Temple and Lehmann bounds for a Green–Sellin–Zachor potential in the s wave

In the continuum in three dimensions, H = −½∇² + V(r) in atomic units, with V(r) = −(1 + 5/(1 + 1.5(e^(2r) − 1)))/r. Bound the lowest level E with ℓ = 0, using N-term polynomials in r times r e^(−5r) or in r² times r e^(−8r²) as reduced radial functions. Errors are relative to the binding energy.

Bounds are rounded outwards (lower ones down, upper ones up), and Temple's parameter ρ is rounded down. Errors and the gap come from the printed numbers.

Temple's bound, E ≥ ⟨H⟩ − σ²/(ρ − ⟨H⟩) with σ² = ⟨H²⟩ − ⟨H⟩², follows from (H − E)(H − ρ) ≥ 0. It needs a ρ above ⟨H⟩ and no higher than the rest of this sector's spectrum. Interval arithmetic shows V ≥ −1.36 − 1.49205/sinh²(3.5r) − 60.4072 sech²(3.5r). That Pöschl–Teller potential, a constant plus ½[α²s(s − 1)/sinh²(αr) − α²b(b + 1) sech²(αr)] with α = 3.5, s = 0.58 and b = 2.68, adds ½[−α²(b − s − 2n)²] to that constant for n nodes. It therefore has its second level at −1.36 + ½[−(3.5·0.1)²] ≈ −1.421, so take ρ = −1.5. For reference, node counting gives −7.98926050 < E < −7.98926049. The tables give the N-term Ritz upper bound, that state's variance and Temple bound, and Lehmann's lower bound. Brackets give errors from the middle of the node count's interval.

For u = r e^(−5r), Hu/u = 4/r − 12.5 − 5/(r(1.5e^(2r) − 0.5)). ⟨1/r⟩ = 5 and ⟨1/(r(1.5e^(2r) − 0.5))⟩ ≈ 3.078721, so ⟨H⟩ ≈ −7.89361. The square is 16/r² − 100/r + 156.25 − 40/(r²(1.5e^(2r) − 0.5)) + 125/(r(1.5e^(2r) − 0.5)) + 25/(r²(1.5e^(2r) − 0.5)²), so ⟨H²⟩ ≈ 800.000 − 500.000 + 156.250 − 1560.425 + 384.840 + 796.809 ≈ 77.474 and σ² ≈ 15.165. Temple subtracts 15.165/6.3936 ≈ 2.372.
With u normalized and ru added, the matrices of 1, H and H² are S ≈ [[1, 0.3], [0.3, 0.12]], H ≈ [[−7.89361, −2.20241], [−2.20241, −0.390507]] and G ≈ [[77.4742, 34.7711], [34.7711, 25.448]]. From the unrounded entries, Ritz's equation is λ² + 0.543133λ − 58.9366 ≈ 0. Lehmann's bound, the best Temple bound in the span, is the root below ρ of det(G − ρH − λ(H − ρS)), here λ² − 36.2242λ − 371.935 ≈ 0.
N | Ritz | its σ² | its Temple bound | Lehmann
1 | −7.893 (1.2%) | 15.17 | −10.27 (29%) | −10.27 (29%)
2 | −7.953 (0.45%) | 7.13 | −9.06 (13%) | −8.35 (4.5%)
3 | −7.9864 (0.036%) | 1.064 | −8.16 (2.1%) | −8.023 (0.42%)
4 | −7.98879 (0.0059%) | 0.232 | −8.025 (0.45%) | −7.9952 (0.074%)
6 | −7.989247 (0.00017%) | 0.0109 | −7.9910 (0.022%) | −7.98948 (0.0027%)
8 | −7.98925994 (6.9×10⁻⁶%) | 0.000669 | −7.98937 (0.0014%) | −7.989272 (0.00014%)
At N = 8 (2.5 s), the Ritz state's innermost 1% of probability carries 89% of σ², and its outermost 1% carries 1%. The node count's ρ = −0.36 would take Lehmann's bound to −7.9892677 (0.000090%).

For u = r e^(−8r²), Hu/u = −1/r + 24 − 128r² − 5/(r(1.5e^(2r) − 0.5)). ⟨1/r⟩ = 8/√π ≈ 4.513517, ⟨r²⟩ = 3/32 = 0.09375 and ⟨1/(r(1.5e^(2r) − 0.5))⟩ ≈ 2.582948, so ⟨H⟩ ≈ −5.42826. The square is 1/r² − 48/r + 576 + 256r − 6144r² + 16384r⁴ + 10/(r²(1.5e^(2r) − 0.5)) − 240/(r(1.5e^(2r) − 0.5)) + 1280r/(1.5e^(2r) − 0.5) + 25/(r²(1.5e^(2r) − 0.5)²), so ⟨H²⟩ ≈ 32.00 − 216.65 + 576.00 + 72.22 − 576.00 + 240.00 + 224.89 − 619.91 + 156.87 + 420.01 ≈ 309.43 and σ² ≈ 279.96. Temple subtracts 279.96/3.9283 ≈ 71.27.
Adding r²u gives S ≈ [[1, 0.09375], [0.09375, 0.0146484]], H ≈ [[−5.42826, −0.519852], [−0.519852, 0.0309139]] and G ≈ [[309.429, 10.7238], [10.7238, 3.00923]]. From the unrounded entries, Ritz's equation is λ² − 8.34060λ − 74.7614 ≈ 0. Lehmann's is λ² + 32.6338λ − 2337.34 ≈ 0.
N | Ritz | its σ² | its Temple bound | Lehmann
1 | −5.4282 (32%) | 279.96 | −76.7 (860%) | −76.7 (860%)
2 | −5.429 (32%) | 276.4 | −75.8 (849%) | −67.4 (744%)
3 | −6.81 (15%) | 271 | −57.9 (625%) | −43.0 (438%)
4 | −6.85 (14%) | 285 | −60.2 (654%) | −41.6 (421%)
6 | −7.28 (8.9%) | 292.3 | −57.9 (625%) | −34.9 (337%)
8 | −7.48 (6.4%) | 293.7 | −56.6 (608%) | −31.8 (298%)
At N = 8 (2.7 s), the Ritz state's innermost 1% of probability carries 82% of σ², and its outermost 1% carries 1%.

With ρ = −1.5, the tables give at best −7.989272 ≤ E ≤ −7.98925994, a gap of 0.00015%.